A sum of squares for free fermions on an infinite orthogonal-dimer chain

The c are fermion operators, and n = c†c. The number of particles is free. H is the sum of h over all shifts of the site numbers by multiples of 4. Enclose the ground-state energy per cell, e₀, for
  (a) h = −2n₁ − n₂ − n₃ − n₄ − (c†₁c₂ + c†₁c₃ + c†₂c₃ + c†₂c₄ + c†₃c₄ + c†₄c₅ + h.c.)
  (b) h = 2n₁ − 2n₂ − 2n₃ + 2n₄ − (c†₁c₂ + c†₁c₃ + 3c†₂c₃ + c†₂c₄ + c†₃c₄ + 3c†₄c₅ + h.c.)

Bounds are rounded outwards (lower ones down, upper ones up). Percentages come from the rounded numbers as printed.

(a) The aim is to write the energy as a constant plus squares A†A, whose means cannot be negative. H is unchanged by complex conjugation and shifts. Average the ground state over the group that these generate, and write ≃ between operators that then have equal means. Then h ≃ −2n₁ − n₂ − n₃ − n₄ − 2c†₁c₂ − 2c†₁c₃ − 2c†₂c₃ − 2c†₂c₄ − 2c†₃c₄ − 2c†₄c₅. Take
  A₁ = 2c₄ − 2c₅ + c₆ + c₇ − c₈
    A₁†A₁ = 4n₄ + 4n₅ + n₆ + n₇ + n₈ − (4c†₄c₅ − 2c†₄c₆ − 2c†₄c₇ + 2c†₄c₈ + 2c†₅c₆ + 2c†₅c₇ − 2c†₅c₈ − c†₆c₇ + c†₆c₈ + c†₇c₈ + h.c.) ≃ 4n₁ + n₂ + n₃ + 5n₄ − 4c†₁c₂ − 4c†₁c₃ + 4c†₁c₄ + 2c†₂c₃ − 2c†₂c₄ − 2c†₃c₄ − 8c†₄c₅ + 4c†₄c₆ + 4c†₄c₇ − 4c†₄c₈
  A₂ = c†₄ + 3c†₅ + c†₆ + c†₇
    A₂†A₂ = 12 − n₄ − 9n₅ − n₆ − n₇ − (3c†₄c₅ + c†₄c₆ + c†₄c₇ + 3c†₅c₆ + 3c†₅c₇ + c†₆c₇ + h.c.) ≃ 12 − 9n₁ − n₂ − n₃ − n₄ − 6c†₁c₂ − 6c†₁c₃ − 2c†₂c₃ − 6c†₄c₅ − 2c†₄c₆ − 2c†₄c₇
  A₃ = c†₁ + 2c†₂ + 2c†₃ + 2c†₄
    A₃†A₃ = 13 − n₁ − 4n₂ − 4n₃ − 4n₄ − (2c†₁c₂ + 2c†₁c₃ + 2c†₁c₄ + 4c†₂c₃ + 4c†₂c₄ + 4c†₃c₄ + h.c.) ≃ 13 − n₁ − 4n₂ − 4n₃ − 4n₄ − 4c†₁c₂ − 4c†₁c₃ − 4c†₁c₄ − 8c†₂c₃ − 8c†₂c₄ − 8c†₃c₄
  A₄ = 2c†₄ + 5c†₅ − 2c†₈
    A₄†A₄ = 33 − 4n₄ − 25n₅ − 4n₈ − (10c†₄c₅ − 4c†₄c₈ − 10c†₅c₈ + h.c.) ≃ 33 − 25n₁ − 8n₄ + 20c†₁c₄ − 20c†₄c₅ + 8c†₄c₈
Let W = 2A₁†A₁ + 4A₂†A₂ + 7A₃†A₃ + A₄†A₄, and compare it with the energy term by term:
operator | coefficient in W | in 30h
c†₁c₂ | 2·(−4) + 4·(−6) + 7·(−4) = −60 | −60
c†₁c₃ | 2·(−4) + 4·(−6) + 7·(−4) = −60 | −60
c†₂c₃ | 2·2 + 4·(−2) + 7·(−8) = −60 | −60
c†₂c₄ | 2·(−2) + 7·(−8) = −60 | −60
c†₃c₄ | 2·(−2) + 7·(−8) = −60 | −60
c†₄c₅ | 2·(−8) + 4·(−6) − 20 = −60 | −60
n₁ | 2·4 + 4·(−9) + 7·(−1) − 25 = −60 | −60
n₂ | 2 + 4·(−1) + 7·(−4) = −30 | −30
n₃ | 2 + 4·(−1) + 7·(−4) = −30 | −30
n₄ | 2·5 + 4·(−1) + 7·(−4) − 8 = −30 | −30
c†₄c₆ | 2·4 + 4·(−2) = 0 | 0
c†₄c₇ | 2·4 + 4·(−2) = 0 | 0
c†₄c₈ | 2·(−4) + 8 = 0 | 0
c†₁c₄ | 2·4 + 7·(−4) + 20 = 0 | 0
1 | 4·12 + 7·13 + 33 = 172 | 0
So 30h ≃ W − 172. As ⟨W⟩ ≥ 0, e₀ ≥ −86/15 ≥ −5.7334.

For an upper bound, take the state (unnormalized; a ket lists its sites' occupations, and its own creation operators stand in the order of those sites), repeated every four sites:
  2|1110⟩ + 3|1101⟩ + 5|1011⟩ + 4|0111⟩ on sites 2, 4, 5 and 7, with ⟨c†₅c₇⟩ = 1/9, ⟨c†₂c₄⟩ = 10/27, ⟨c†₄c₅⟩ = 5/18, ⟨n₅⟩ = 5/6, ⟨n₂⟩ = 19/27, ⟨n₇⟩ = 25/27, ⟨n₄⟩ = 29/54
The blocks are created one after another. Between two of them, hopping has mean 0, and densities are independent. This gives −2·(1/9) − 2·(10/27) − 2·(5/18) = −41/27 from the hopping and −2·(5/6) − 19/27 − 25/27 − 29/54 = −23/6 from the site terms. So ⟨h⟩ = −289/54 ≤ −5.3518.

Hence −5.7334 ≤ e₀ ≤ −5.3518, a gap of 25% of the energy that the trial state gains by hopping (1.519). A ring of 12 sites gives −5.528 (uncertified).

(b) Average as before. Then h ≃ 2n₁ − 2n₂ − 2n₃ + 2n₄ − 2c†₁c₂ − 2c†₁c₃ − 6c†₂c₃ − 2c†₂c₄ − 2c†₃c₄ − 6c†₄c₅. Take
  A₁ = c₂ + c₃ − 10c₄ + 10c₅ − c₆ − c₇
    A₁†A₁ = n₂ + n₃ + 100n₄ + 100n₅ + n₆ + n₇ + (c†₂c₃ − 10c†₂c₄ + 10c†₂c₅ − c†₂c₆ − c†₂c₇ − 10c†₃c₄ + 10c†₃c₅ − c†₃c₆ − c†₃c₇ − 100c†₄c₅ + 10c†₄c₆ + 10c†₄c₇ − 10c†₅c₆ − 10c†₅c₇ + c†₆c₇ + h.c.) ≃ 100n₁ + 2n₂ + 2n₃ + 100n₄ − 20c†₁c₂ − 20c†₁c₃ + 4c†₂c₃ − 20c†₂c₄ + 20c†₂c₅ − 2c†₂c₆ − 2c†₂c₇ − 20c†₃c₄ + 20c†₃c₅ − 2c†₃c₆ − 2c†₃c₇ − 200c†₄c₅ + 20c†₄c₆ + 20c†₄c₇
  A₂ = c₂ − c₃
    A₂†A₂ = n₂ + n₃ − (c†₂c₃ + h.c.) ≃ n₂ + n₃ − 2c†₂c₃
  A₃ = c†₄ + 3c†₅ + 5c†₆ + 5c†₇
    A₃†A₃ = 60 − n₄ − 9n₅ − 25n₆ − 25n₇ − (3c†₄c₅ + 5c†₄c₆ + 5c†₄c₇ + 15c†₅c₆ + 15c†₅c₇ + 25c†₆c₇ + h.c.) ≃ 60 − 9n₁ − 25n₂ − 25n₃ − n₄ − 30c†₁c₂ − 30c†₁c₃ − 50c†₂c₃ − 6c†₄c₅ − 10c†₄c₆ − 10c†₄c₇
  A₄ = 5c†₂ + 5c†₃ + 3c†₄ + c†₅
    A₄†A₄ = 60 − 25n₂ − 25n₃ − 9n₄ − n₅ − (25c†₂c₃ + 15c†₂c₄ + 5c†₂c₅ + 15c†₃c₄ + 5c†₃c₅ + 3c†₄c₅ + h.c.) ≃ 60 − n₁ − 25n₂ − 25n₃ − 9n₄ − 50c†₂c₃ − 30c†₂c₄ − 10c†₂c₅ − 30c†₃c₄ − 10c†₃c₅ − 6c†₄c₅
Let W = A₁†A₁ + 18A₂†A₂ + 2A₃†A₃ + 2A₄†A₄:
operator | in W | in 40h
c†₁c₂ | −20 + 2·(−30) = −80 | −80
c†₁c₃ | −20 + 2·(−30) = −80 | −80
c†₂c₃ | 4 + 18·(−2) + 2·(−50) + 2·(−50) = −232 | −240
c†₂c₄ | −20 + 2·(−30) = −80 | −80
c†₃c₄ | −20 + 2·(−30) = −80 | −80
c†₄c₅ | −200 + 2·(−6) + 2·(−6) = −224 | −240
n₁ | 100 + 2·(−9) + 2·(−1) = 80 | 80
n₂ | 2 + 18 + 2·(−25) + 2·(−25) = −80 | −80
n₃ | 2 + 18 + 2·(−25) + 2·(−25) = −80 | −80
n₄ | 100 + 2·(−1) + 2·(−9) = 80 | 80
c†₂c₅ | 20 + 2·(−10) = 0 | 0
c†₂c₆ | −2 | 0
c†₂c₇ | −2 | 0
c†₃c₅ | 20 + 2·(−10) = 0 | 0
c†₃c₆ | −2 | 0
c†₃c₇ | −2 | 0
c†₄c₆ | 20 + 2·(−10) = 0 | 0
c†₄c₇ | 20 + 2·(−10) = 0 | 0
1 | 2·60 + 2·60 = 240 | 0
So 40h ≃ W − 240 − 8c†₂c₃ + 2c†₂c₆ + 2c†₂c₇ + 2c†₃c₆ + 2c†₃c₇ − 16c†₄c₅. As ⟨W⟩ ≥ 0 and products of n's have means in [0, 1] and the other terms in [−½, ½], e₀ ≥ (−240 − 4 − 1 − 1 − 1 − 1 − 8)/40 = −32/5 = −6.4.

For an upper bound, take the state, repeated every four sites:
  |1100⟩ + 5|1010⟩ + 5|1001⟩ + 5|0110⟩ + 5|0101⟩ on sites 4, 5, 6 and 7, with ⟨c†₅c₆⟩ = ⟨c†₅c₇⟩ = 5/101, ⟨c†₆c₇⟩ = ⟨c†₄c₅⟩ = ⟨n₆⟩ = ⟨n₇⟩ = 50/101, ⟨n₅⟩ = ⟨n₄⟩ = 51/101
This gives −4·(5/101) − 12·(50/101) = −620/101 from the hopping and 4·(51/101) − 4·(50/101) = 4/101 from the site terms. So ⟨h⟩ = −616/101 ≤ −6.0990.

Hence −6.4 ≤ e₀ ≤ −6.0990, a gap of 4.9% of the energy that the trial state gains by hopping (6.139). A ring of 12 sites gives −6.197.